Ground-state energy in 3 dimensions of matter with the Gaussian core exp(−3r²)

Identical classical particles lie in 3 dimensions at mean density 1, with the pair energy v(r) = exp(−3r²). Bound e₀, the infimum of the energy per particle e over all periodic configurations, with any cell and any number of particles in it.

Bounds are rounded outwards (lower ones down, upper ones up). Gaps come from the printed bounds.

Write v = s + w with s ≥ 0 and ŵ ≥ 0. This Gaussian has v̂(0) = (π/3)^(3/2) = 1.072, more than v(0) = 1, so take w = v and s = 0. Poisson summation gives
e = b + ½ Σ n s(r) + ½ Σ m ŵ(k),
where n is the mean number of partners at distance r, m ≥ 0 is the Bragg intensity at |k| > 0 (1 for each reciprocal vector of a lattice), and transforms use exp(−2πik·x). Both sums are nonnegative, as in Onsager's argument, so e₀ ≥ b = [ŵ(0) − w(0)]/2 ≈ (1.071625 − 1)/2, which rounds down to 0.035812.

Crystals, with the nonzero sum taken over all shells and its tail bounded:
crystal | first two r (n) | first two k (m) | ½ Σ m ŵ | e, at most
bcc | 1.091 (8), 1.26 (6) | 1.122 (12), 1.587 (6) | 0.10273 | 0.13855
fcc | 1.122 (12), 1.587 (6) | 1.091 (8), 1.26 (6) | 0.10286 | 0.13868
ideal hcp | 1.122 (12), 1.587 (6) | 1.029 (1.5), 1.091 (2) | 0.10287 | 0.13869
A15 | 1 (1.5), 1.118 (6) | 1 (1.5), 1.118 (6) | 0.10589 | 0.14171
simple cubic | 1 (6), 1.414 (12) | 1 (6), 1.414 (12) | 0.128937 | 0.16475
diamond | 0.866 (4), 1.414 (12) | 0.866 (4), 1.414 (12) | 0.19145 | 0.22727

The sums can't both be small. For any radial Schwartz function g, Σ n g(r) − Σ m ĝ(k) = ĝ(0) − g(0), so g ≤ s and ĝ ≥ −ŵ give Cohn and Kumar's bound e₀ ≥ b + [ĝ(0) − g(0)]/2. One shell, the same in r and k, satisfies this identity for every cubic in x = πr² times e⁻ˣ if 8x² − 42x + 35 = 0 and n = m = eˣ/((4/3)x − 1). The larger root is x = 4.211, so r = 1.1578 and n = 14.61. A cubic can thus gain at most (14.61/2)(0 + 0.01303), which rounds up to 0.0952. With x = πr² and y = πk², the transform takes x, x², x³ times e⁻ˣ to 1.5 − y, 3.75 − 5y + y², 13.125 − 26.25y + 10.5y² − y³ times e⁻ʸ. So
g = (−0.559 + 0.071x + 0.0597x² − 0.0107x³) e⁻ˣ has
ĝ = (−0.3690625 − 0.088625y − 0.05265y² + 0.0107y³) e⁻ʸ.
Interval arithmetic proves both inequalities for this pair, which gains 0.09496875: e₀ ≥ 0.1307.

Optimized polynomials, verified in the same way. Gaps are relative to the upper bound. The shells (uncertified) are the first with a weight over 0.001 in the relaxed optimum, the cheapest n, m ≥ 0 that obey Poisson's formula to that degree. No configuration need have them.
degree | r (n) | k (m) | lower bound | gap | seconds
3 | 1.158 (14.6) | 1.158 (14.6) | 0.13099 | 5.5% | 0.05
7 | 1.144 (13.5), 1.918 (33.5) | 1.144 (13.5), 1.918 (33.5) | 0.13400 | 3.3% | 0.08
11 | 1.142 (13.4), 1.886 (27.8) | 1.142 (13.4), 1.886 (27.8) | 0.13424 | 3.1% | 0.1
19 | 1.142 (13.4), 1.871 (25) | 1.142 (13.4), 1.871 (25) | 0.13433 | 3.0% | 0.1
31 | 1.142 (13.4), 1.871 (24.9) | 1.142 (13.4), 1.871 (24.9) | 0.13433 | 3.0% | 0.2
So 0.13433 ≤ e₀ ≤ 0.13855.

On the bcc crystal, the slack n (s − g)/2 or m (ŵ + ĝ)/2 of the last g is shared as 24.7% at r = 1.091, 37.8% at r = 1.26, 2.6% at r = 1.782, 5.0% at k = 1.122, 26.8% at k = 1.587, 1.0% at k = 1.944 and 2.1% farther out.

With the g of degree 31, Σ n (s − g) is at most twice the gap of 0.00422 in any configuration at least as good as the best crystal here. For r ≤ 0.9, s − g ≥ 0.012, so a particle averages at most 0.71 partners there, where an ideal gas has 3.1.